Josephson-coupled rotors on a graph of seven sites and eight bonds

Each site has an angle θᵢ of period 2π, with Lᵢ = −i∂/∂θᵢ and θᵢⱼ = θᵢ − θⱼ. Enclose the lowest eigenvalue E₀ of
  (a) H = 2L₁² + 3L₂² + 2L₃² + L₄² + L₅² + 3L₆² + 2L₇² − 60 cos θ₁₂ − 8 cos θ₁₃ − 8 cos θ₂₄ − 60 cos θ₃₄ − 8 cos θ₃₅ − 12 cos θ₄₆ − 8 cos θ₅₆ − 12 cos θ₆₇
  (b) H = 2L₁² + 3L₂² + 3L₃² + L₄² + 2L₅² + L₆² + L₇² − 60 cos θ₁₂ − 6 cos θ₁₃ − 60 cos θ₂₄ − 16 cos θ₃₄ − 6 cos θ₃₅ − 60 cos θ₄₆ − 60 cos θ₅₆ − 6 cos θ₆₇
  (c) H = 3L₁² + 3L₂² + L₃² + L₄² + L₅² + L₆² + L₇² − 20 cos θ₁₂ − 8 cos θ₁₃ − 60 cos θ₂₄ − 8 cos θ₃₄ − 60 cos θ₃₅ − 20 cos θ₄₆ − 60 cos θ₅₆ − 20 cos θ₆₇

Bounds are rounded outwards (lower ones down, upper ones up). Percentages come from the rounded numbers as printed.

(a) For positive ψ, the least value of Hψ/ψ is a lower bound (Barta). Take ln ψ = 2 cos θ₁₂ + (1/2) cos θ₁₃ + (1/2) cos θ₂₄ + (5/2) cos θ₃₄ + (1/2) cos θ₃₅ + (1/2) cos θ₄₆ + (1/2) cos θ₅₆ + (1/2) cos θ₆₇. With aᵢⱼ for its coefficients and sᵢ = Σⱼ aᵢⱼ, Lᵢ²ψ/ψ = Σⱼ aᵢⱼ cos θᵢⱼ − (Σⱼ aᵢⱼ sin θᵢⱼ)², and by Cauchy–Schwarz the square is at most sᵢΣⱼ aᵢⱼ sin²θᵢⱼ. The sites have s = 5/2, 5/2, 7/2, 7/2, 1, 3/2, 1/2. For H = Σ CᵢLᵢ² − Σ Jᵢⱼ cos θᵢⱼ, a bond with cosine c then contributes at least −aᵢⱼ(Cᵢsᵢ + Cⱼsⱼ)(1 − c²) − [Jᵢⱼ − aᵢⱼ(Cᵢ + Cⱼ)]c:
  1–2: −25(1 − c²) − 50c ≥ −50, at c = 1
  1–3: −6(1 − c²) − 6c ≥ −15/2, at c = 1/2
  2–4: −(11/2)(1 − c²) − 6c ≥ −157/22, at c = 6/11
  3–4: −(105/4)(1 − c²) − (105/2)c ≥ −105/2, at c = 1
  3–5: −4(1 − c²) − (13/2)c ≥ −425/64, at c = 13/16
  4–6: −4(1 − c²) − 10c ≥ −10, at c = 1
  5–6: −(11/4)(1 − c²) − 6c ≥ −6, at c = 1
  6–7: −(11/4)(1 − c²) − (19/2)c ≥ −19/2, at c = 1
Adding the minima, E₀ ≥ −149.2770.

For an upper bound, take cos¹⁰(θ₁₂/2) cos⁴(θ₁₃/2) cos¹²(θ₃₄/2) cos⁶(θ₃₅/2) cos⁶(θ₄₆/2) cos⁴(θ₆₇/2). These bonds form a tree, so their angles are independent. A power n has ⟨cos θ⟩ = n/(n + 1), and adds n²/(8n − 4) to ⟨L²⟩ at each end. A bond outside the tree has the product of these means along its path, as the sines average to 0. So ⟨H⟩ = 5·(25/19) + 4·(4/7) + 3·(36/23) + 3·(9/11) + 4·(9/11) + 5·(4/7) − 60·(10/11) − 8·(4/5) − 8·(10/11)·(4/5)·(12/13) − 60·(12/13) − 8·(6/7) − 12·(6/7) − 8·(6/7)·(12/13)·(6/7) − 12·(4/5) ≤ −131.7242.

Hence −149.2770 ≤ E₀ ≤ −131.7242, a gap of 40% of the trial energy's height above the classical minimum (176 − 131.7242 = 44.2758).

(b) Take ln ψ = (3/2) cos θ₁₂ + (1/2) cos θ₁₃ + 2 cos θ₂₄ + (1/2) cos θ₃₄ + (1/2) cos θ₃₅ + (5/2) cos θ₄₆ + (5/2) cos θ₅₆ + (1/2) cos θ₆₇. The sites have s = 2, 7/2, 3/2, 5, 3, 11/2, 1/2. The bonds give
  1–2: −(87/4)(1 − c²) − (105/2)c ≥ −105/2, at c = 1
  1–3: −(17/4)(1 − c²) − (7/2)c ≥ −169/34, at c = 7/17
  2–4: −31(1 − c²) − 52c ≥ −1637/31, at c = 26/31
  3–4: −(19/4)(1 − c²) − 14c ≥ −14, at c = 1
  3–5: −(21/4)(1 − c²) − (7/2)c ≥ −35/6, at c = 1/3
  4–6: −(105/4)(1 − c²) − 55c ≥ −55, at c = 1
  5–6: −(115/4)(1 − c²) − (105/2)c ≥ −2425/46, at c = 21/23
  6–7: −3(1 − c²) − 5c ≥ −61/12, at c = 5/6
Adding the minima, E₀ ≥ −242.9111.

For an upper bound, take cos¹⁰(θ₁₂/2) cos¹⁰(θ₂₄/2) cos⁶(θ₃₄/2) cos¹⁶(θ₄₆/2) cos¹²(θ₅₆/2) cos⁴(θ₆₇/2). So ⟨H⟩ = 5·(25/19) + 4·(25/19) + 4·(9/11) + 2·(64/31) + 3·(36/23) + 2·(4/7) − 60·(10/11) − 6·(10/11)·(10/11)·(6/7) − 60·(10/11) − 16·(6/7) − 6·(6/7)·(16/17)·(12/13) − 60·(16/17) − 60·(12/13) − 6·(4/5) ≤ −223.0963.

Hence −242.9111 ≤ E₀ ≤ −223.0963, a gap of 39% of the trial energy's height above the classical minimum (274 − 223.0963 = 50.9037).

(c) Take ln ψ = (1/2) cos θ₁₂ + (1/2) cos θ₁₃ + (5/2) cos θ₂₄ + (1/2) cos θ₃₄ + 3 cos θ₃₅ + cos θ₄₆ + (5/2) cos θ₅₆ + (3/2) cos θ₆₇. The sites have s = 1, 3, 4, 4, 11/2, 5, 3/2. The bonds give
  1–2: −6(1 − c²) − 17c ≥ −17, at c = 1
  1–3: −(7/2)(1 − c²) − 6c ≥ −85/14, at c = 6/7
  2–4: −(65/2)(1 − c²) − 50c ≥ −1345/26, at c = 10/13
  3–4: −4(1 − c²) − 7c ≥ −113/16, at c = 7/8
  3–5: −(57/2)(1 − c²) − 54c ≥ −2055/38, at c = 18/19
  4–6: −9(1 − c²) − 18c ≥ −18, at c = 1
  5–6: −(105/4)(1 − c²) − 55c ≥ −55, at c = 1
  6–7: −(39/4)(1 − c²) − 17c ≥ −2677/156, at c = 34/39
Adding the minima, E₀ ≥ −226.1040.

For an upper bound, take cos⁴(θ₁₂/2) cos¹⁰(θ₂₄/2) cos¹⁶(θ₃₅/2) cos¹⁰(θ₄₆/2) cos¹⁶(θ₅₆/2) cos⁸(θ₆₇/2). So ⟨H⟩ = 6·(4/7) + 4·(25/19) + 2·(64/31) + 2·(25/19) + 2·(64/31) + 2·(16/15) − 20·(4/5) − 8·(4/5)·(10/11)·(10/11)·(16/17)·(16/17) − 60·(10/11) − 8·(16/17)·(16/17)·(10/11) − 60·(16/17) − 20·(10/11) − 60·(16/17) − 20·(8/9) ≤ −208.8590.

Hence −226.1040 ≤ E₀ ≤ −208.8590, a gap of 37% of the trial energy's height above the classical minimum (256 − 208.859 = 47.141).